Density-matrix bounds for chlorine azide (ClNNN) as the N1–Cl bond stretches, (10e, 8o)

The model geometry is planar Cs, with these bond lengths in Å: N1–Cl 1.71; N1–N2 1.23; N2–N3 1.13. Angles: N1–N2–N3 180°, Cl–N1–N2 116°. From there N1–Cl is set to r = 1.71, 2.1, 2.5, 2.9, 3.4 and 4.3 Å, the pieces moving rigidly. At each point H is the Coulomb Hamiltonian of 10 electrons in the 8 natural orbitals of a ¹A′ CASSCF/cc-pVDZ solution, with 14 inner orbitals (12 a′, 2 a″) kept full. This finite model is defined by its integrals in double precision, and its lower bounds say nothing about the continuum.

Orbitals at 1.71 Å (Cs labels; main atomic weights):
1 (a′): on N3; N3 2s 56%, N3 2p 32%
2 (a″): π(N–N); N2 2p 54%, N1 2p 37%
3 (a′): σ(N1–Cl); N1 2p 40%, Cl 3p 35%
4 (a″): mixed π; N3 2p 56%, N1 2p 37%
5 (a′): mixed; N3 2p 43%, N2 2p 36%
6 (a″): π*(N–N); N2 2p 40%, N3 2p 35%
7 (a′): in-plane π*(N2–N3); N3 2p 53%, N2 2p 36%
8 (a′): σ*(N1–Cl); Cl 3p 40%, N1 2p 40%

E(r) is H's lowest singlet eigenvalue, in millihartree (mEh) from −622.719 hartree. The correlation energy will mean its depth below the restricted Hartree–Fock solution of H that is reached from Φ, the closed-shell determinant of these orbitals with most weight in that state. How do the lower bounds hold up along this path, and do MP2 or coupled cluster fall below them?

Energy bounds are rounded outwards (lower ones down, upper ones up), and MP2, CCSD and CCSD(T) energies towards E. The bounds' gaps, and the percentages that follow, come from the printed numbers.

⟨H⟩ is linear in the one- and two-electron density matrices (the moments), so its minimum under conditions that every state obeys is a lower bound, here certified in interval arithmetic. The minimizing moments are called the optimum. With annihilators a, occupations n = a†a and their total N, ⟨B†B⟩ ≥ 0 for any linear combination B of monomials aa (D), a†a† (Q) or a†a (G). For aaa (T1) or a†aa (T2), the three-electron terms cancel in ⟨B†B + BB†⟩ ≥ 0. The moments are spin-invariant, and obey the sum rules ⟨X(N − 10)⟩ = ⟨XS_z⟩ = 0 for X = 1 or a†a.

Full CI gives the trial state Ψ (¹A′), which is numerically exact, so the gaps below are the lower bounds' own slack.
r | natural occupations | weight of Φ | correlation energy | E ≤
1.71 Å | 1.99 1.98 1.96 1.93 1.93 0.09 0.08 0.04 | 0.90 | 132 | −133.373
2.1 Å | 1.99 1.98 1.94 1.93 1.81 0.20 0.09 0.07 | 0.83 | 160 | −128.06
2.5 Å | 1.99 1.98 1.94 1.93 1.54 0.46 0.10 0.07 | 0.70 | 201 | −114.59
2.9 Å | 1.99 1.98 1.94 1.92 1.30 0.70 0.10 0.07 | 0.59 | 240 | −108.34
3.4 Å | 1.99 1.98 1.94 1.92 1.13 0.87 0.10 0.08 | 0.51 | 276 | −105.72
4.3 Å | 1.99 1.98 1.94 1.92 1.02 0.98 0.10 0.08 | 0.45 | 309 | −104.73

Lower bounds, with each gap as a share of the correlation energy:
r | DQ | DQG | DQG+T1 | DQG+T1+T2
1.71 Å | −827 (525%) | −152.40 (14%) | −144.30 (8.3%) | −134.786 (1.1%)
2.1 Å | −985 (536%) | −156.7 (18%) | −145.19 (11%) | −130.49 (1.5%)
2.5 Å | −1001 (441%) | −152.9 (19%) | −135.0 (10%) | −118.12 (1.8%)
2.9 Å | −996 (370%) | −152.6 (18%) | −131.6 (9.7%) | −113.00 (1.9%)
3.4 Å | −989 (320%) | −151.9 (17%) | −130.4 (8.9%) | −111.30 (2.0%)
4.3 Å | −981 (284%) | −151.0 (15%) | −129.6 (8.0%) | −110.46 (1.9%)
mean seconds | 0.2 | 0.4 | 0.8 | 6.1

Next is the DQG optimum, uncertified. An eigenvalue is the least value of a condition's mean square over B with coefficients of norm 1 (– if above −10⁻⁵). At 2.5 Å, 2.9 Å, 3.4 Å and 4.3 Å another singlet is so close that the optimum may resemble a mixture of states.
r | DQG gap | largest difference from Ψ's occupations | T1 eigenvalue | T2 eigenvalue | gap closed by T1
1.71 Å | 19.027 | 0.025 | −0.014 | −0.024 | 43%
2.1 Å | 28.64 | 0.097 | −0.021 | −0.029 | 40%
2.5 Å | 38.31 | 0.31 | −0.030 | −0.040 | 47%
2.9 Å | 44.26 | 0.41 | −0.029 | −0.037 | 47%
3.4 Å | 46.18 | 0.43 | −0.028 | −0.037 | 47%
4.3 Å | 46.27 | 0.44 | −0.028 | −0.036 | 46%

At 1.71 Å, Ψ has the leading weights |22222000⟩ 0.901, |22202200⟩ 0.019, |22211110⟩ 0.018 (digits are occupations of that point's natural orbitals, in order). The DQG optimum violates T2, for example on orbitals 3 [σ(N1–Cl)], 5 [mixed], 6 [π*(N–N)] and 8 [σ*(N1–Cl)]. Take B₁ = a†₆↓a₈↑a₅↓ and B₂ = a†₆↓a₈↑a₃↓ (braces are anticommutators).
rounded mean of | Ψ | DQG
{B₁†, B₁} = n₅↓(1−n₆↓)n₈↑ + (1−n₅↓)n₆↓(1−n₈↑) = n₆↓ − n₅↓n₆↓ + n₅↓n₈↑ − n₆↓n₈↑ | 0.0198 | 0.0058
{B₂†, B₂} = n₃↓(1−n₆↓)n₈↑ + (1−n₃↓)n₆↓(1−n₈↑) | 0.0068 | −0.0010
{B₁†, B₂} = [(1−n₆↓)n₈↑ − n₆↓(1−n₈↑)]a†₅↓a₃↓ = −(n₆↓ − n₈↑)a†₅↓a₃↓ | 0.0072 | 0.0062
The last column's −0.0010 for B₂ is already impossible, and the cross term makes it worse. For B = B₁ − B₂, ⟨B†B + BB†⟩ = 0.0058 − 0.0010 − 2×0.0062 = −0.0076, against 0.0122 in Ψ. Alone, this 2×2 block gives E ≥ −152.20, closing 1.1% of the gap.

That optimum also violates T1, for example on orbitals 2 [π(N–N)], 4 [mixed π] and 6 [π*(N–N)]. Take B₁ = a₄↑a₂↓a₂↑ and B₂ = a₆↓a₆↑a₄↑.
rounded mean of | Ψ | DQG
{B₁†, B₁} = n₂↑n₂↓n₄↑ + (1−n₂↑)(1−n₂↓)(1−n₄↑) = 1 − n₂↑ − n₂↓ − n₄↑ + n₂↑n₂↓ + n₂↑n₄↑ + n₂↓n₄↑ | 0.9529 | 0.9485
{B₂†, B₂} = n₄↑n₆↑n₆↓ + (1−n₄↑)(1−n₆↑)(1−n₆↓) | 0.0074 | 0.0058
{B₁†, B₂} = [n₄↑ + (1−n₄↑)]a†₂↑a†₂↓a₆↓a₆↑ = a†₂↑a†₂↓a₆↓a₆↑ | −0.0681 | −0.0925
In the last column the cross term's size exceeds the Cauchy–Schwarz limit √(0.9485×0.0058) = 0.0742. For B = B₁ + 8B₂, ⟨B†B + BB†⟩ = 0.9485 + 64×0.0058 − 16×0.0925 = −0.1603, against 0.3369 in Ψ. Alone, this 2×2 block gives E ≥ −152.26, closing 0.7% of the gap.

At 4.3 Å, where the DQG gap is largest in mEh, Ψ has the leading weights |22222000⟩ 0.453, |22220200⟩ 0.433, |22121101⟩ 0.019. The DQG optimum violates T1, for example on orbitals 2 [π(N–N)], 4 [nonbonding π] and 7 [π*(N–N)]. For B = a₇↑a₄↑a₂↑, {B†, B} = n₂↑n₄↑n₇↑ + (1−n₂↑)(1−n₄↑)(1−n₇↑) = 1 − n₂↑ − n₄↑ − n₇↑ + n₂↑n₄↑ + n₂↑n₇↑ + n₄↑n₇↑ has the mean 0.002 in Ψ, but −0.024 in that optimum. Alone, this inequality gives E ≥ −146.7, closing 9.3% of the gap.

That optimum also violates T2, for example on orbitals 4 [nonbonding π], 5 [σ(N1–Cl)], 6 [σ*(N1–Cl)], 7 [π*(N–N)] and 8 [in-plane π*(N–N)]. Take B₁ = a†₇↓a₈↑a₅↑ and B₂ = a†₄↓a₆↑a₅↑.
rounded mean of | Ψ | DQG
{B₁†, B₁} = n₅↑(1−n₇↓)n₈↑ + (1−n₅↑)n₇↓(1−n₈↑) = n₇↓ − n₅↑n₇↓ + n₅↑n₈↑ − n₇↓n₈↑ | 0.025 | 0.014
{B₂†, B₂} = (1−n₄↓)n₅↑n₆↑ + n₄↓(1−n₅↑)(1−n₆↑) | 0.014 | 0.000
{B₁†, B₂} = [n₅↑ + (1−n₅↑)]a†₄↓a†₈↑a₇↓a₆↑ = a†₄↓a†₈↑a₇↓a₆↑ | −0.008 | −0.021
In the last column B₂ has a mean square of about zero, which by Cauchy–Schwarz leaves no room for such a cross term. For B = B₁ + B₂, ⟨B†B + BB†⟩ = 0.014 + 0.000 − 2×0.021 = −0.028, against 0.023 in Ψ. Alone, this 2×2 block gives E ≥ −150.5, closing 1.1% of the gap.

MP2, CCSD (iterated from the CISD amplitudes) and CCSD(T) are floating-point values for the same H, on the restricted Hartree–Fock solution that Φ relaxes to. A value below a lower bound is marked with the first rung that shows it. A ? means that the printed bounds do not decide. Unmarked values lie above E.
r | HOMO–LUMO gap (hartree) | MP2 | CCSD | CCSD(T)
1.71 Å | 0.57 | −109.6 | −129.3 | −131.93
2.1 Å | 0.43 | −88.4 | −121.6 | −126.27
2.5 Å | 0.31 | −52.1 | −104.4 | −113.81
2.9 Å | 0.23 | −29.5 | −95.0 | −111.2 ?
3.4 Å | 0.17 | −23.5 | −90.2 | −114.9 < DQG+T1+T2
4.3 Å | 0.12 | −51.3 | −87.9 | −121.5 < DQG+T1+T2
CCSD(T) is below this H's exact energy at 3.4 Å and 4.3 Å, at 4.3 Å by at least −110.46 − (−121.5) = 11.04 mEh (3.6% of the correlation energy).

One point's lower bound and another's upper bound enclose E(4.3 Å) − E(1.71 Å), which the trial energies put at 28.643.
conditions | at least | at most | width over that
DQG | −151.0 − (−133.373) = −17.627 | −104.73 − (−152.40) = 47.67 | 228%
DQG+T1 | −129.6 − (−133.373) = 3.773 | −104.73 − (−144.30) = 39.57 | 125%
DQG+T1+T2 | −110.46 − (−133.373) = 22.913 | −104.73 − (−134.786) = 30.056 | 25%
DQG+T1+T2 proves that 1.71 Å is the lowest of these points in this orbital space, whereas DQG+T1 cannot rule out 2.1 Å or 2.5 Å.